A bound from hypervirial identities for a quadratic-plus-quartic potential in three dimensions

(a) A particle in three dimensions has H = −∇² + V with V = 9r⁴ + r²/4 (ħ²/2m = 1). E₀ is its lowest energy with angular momentum ℓ = 2. Bound E₀ from below using only the relations between the moments of an eigenstate.
(b) As in (a), with ℓ = 3.

Bounds are rounded outwards (lower ones down, upper ones up). Gaps and percentages come from the rounded numbers as printed.

(a) Writing ψ = r²Yf(r), with Y a spherical harmonic, makes f a radial function in 7 dimensions, with ∇²f = f″ + 6f′/r and weight r⁶.

In an eigenstate the commutator of H with rⁿ⁺¹ d/dr averages to zero. Eliminating f′² by the equation of motion leaves E⟨rⁿ⟩ = ⟨rⁿV + rⁿ⁺¹V′/(2n + 2)⟩ − (n(n − 5)(n + 5)/(4(n + 1)))⟨rⁿ⁻²⟩. A combination of these reads E⟨w⟩ = ⟨wU⟩, and if its weight w(r) is positive then E ≥ inf U.

Here
  n = 2: E⟨r²⟩ = ⟨15r⁶ + r⁴/3 + 7/2⟩
The weight w = r² gives wU = 15r⁶ + r⁴/3 + 7/2, and
  r²(U − 41/4) = 15r⁶ + r⁴/3 − 41r²/4 + 7/2 = (r² − 1/2)²(15r² + 14) + 4r⁴/3 ≥ 0
so E₀ ≥ 41/4 = 10.25.

Add
  n = 4: E⟨r⁴⟩ = ⟨63r⁸/5 + 3r⁶/10 + 9r²/5⟩
  n = 6: E⟨r⁶⟩ = ⟨81r¹⁰/7 + 2r⁸/7 − 33r⁴/14⟩
The weight w = r⁶ − 7r⁴/3 + 5r²/3 = r²(r² − 7/6)² + 11r²/36 gives wU = 81r¹⁰/7 − 1019r⁸/35 + 243r⁶/10 − 227r⁴/126 − 21r²/5 + 35/6, and
  r²(3r⁴ − 7r² + 5)(U − 77/6) = 243r¹⁰/7 − 3057r⁸/35 + 172r⁶/5 + 591r⁴/7 − 2303r²/30 + 35/2 = (r² − 1/2)²[(r² − 3/2)²(243r²/7 + 683/35) + 32(r² − 3/4)² + 115r²/84 + 1133/140] + 67r⁶/420 + 109r⁴/210 ≥ 0
so E₀ ≥ 77/6 > 12.83.

Upper bound. The mean energy of any trial state is at least E₀. The state f = e^(−ar²/2) has ⟨rⁿ⁺²⟩/⟨rⁿ⟩ = (n + 7)/(2a), and kinetic energy 7a/2. So ⟨H⟩ = 7a/2 + 567/(4a²) + 7/(8a), which has a minimum near a = 4.35, and a = 9/2 gives E₀ ≤ 63/4 + 7 + 7/36 = 413/18 < 22.95.

So 12.83 ≤ E₀ ≤ 22.95, a gap of 44% of the height above the bottom of the well. Numerically (uncertified) E₀ ≈ 22.758. On the same scale the lower bounds 10.25 and 12.83 miss it by 55% and 44%, and the upper by 0.84%.

(b) Writing ψ = r³Yf(r), with Y a spherical harmonic, makes f a radial function in 9 dimensions, with ∇²f = f″ + 8f′/r and weight r⁸.

Eliminating f′² by the equation of motion leaves E⟨rⁿ⟩ = ⟨rⁿV + rⁿ⁺¹V′/(2n + 2)⟩ − (n(n − 7)(n + 7)/(4(n + 1)))⟨rⁿ⁻²⟩.

Here
  n = 2: E⟨r²⟩ = ⟨15r⁶ + r⁴/3 + 15/2⟩
The weight w = r² gives wU = 15r⁶ + r⁴/3 + 15/2, and
  r²(U − 18) = 15r⁶ + r⁴/3 − 18r² + 15/2 = 15r²(r² − 2/3)² + (61/3)(r² − 37/61)² + 7/366 ≥ 0
so E₀ ≥ 18.

Upper bound. The state f = e^(−ar²/2) has ⟨rⁿ⁺²⟩/⟨rⁿ⟩ = (n + 9)/(2a), and kinetic energy 9a/2. So ⟨H⟩ = 9a/2 + 891/(4a²) + 9/(8a), which has a minimum near a = 4.64, and a = 9/2 gives E₀ ≤ 81/4 + 11 + 1/4 = 63/2 = 31.5.

So 18.0 ≤ E₀ ≤ 31.5, a gap of 43% of the height above the bottom of the well. Numerically (uncertified) E₀ ≈ 31.29. On the same scale the lower bound misses it by 42%, and the upper by 0.67%.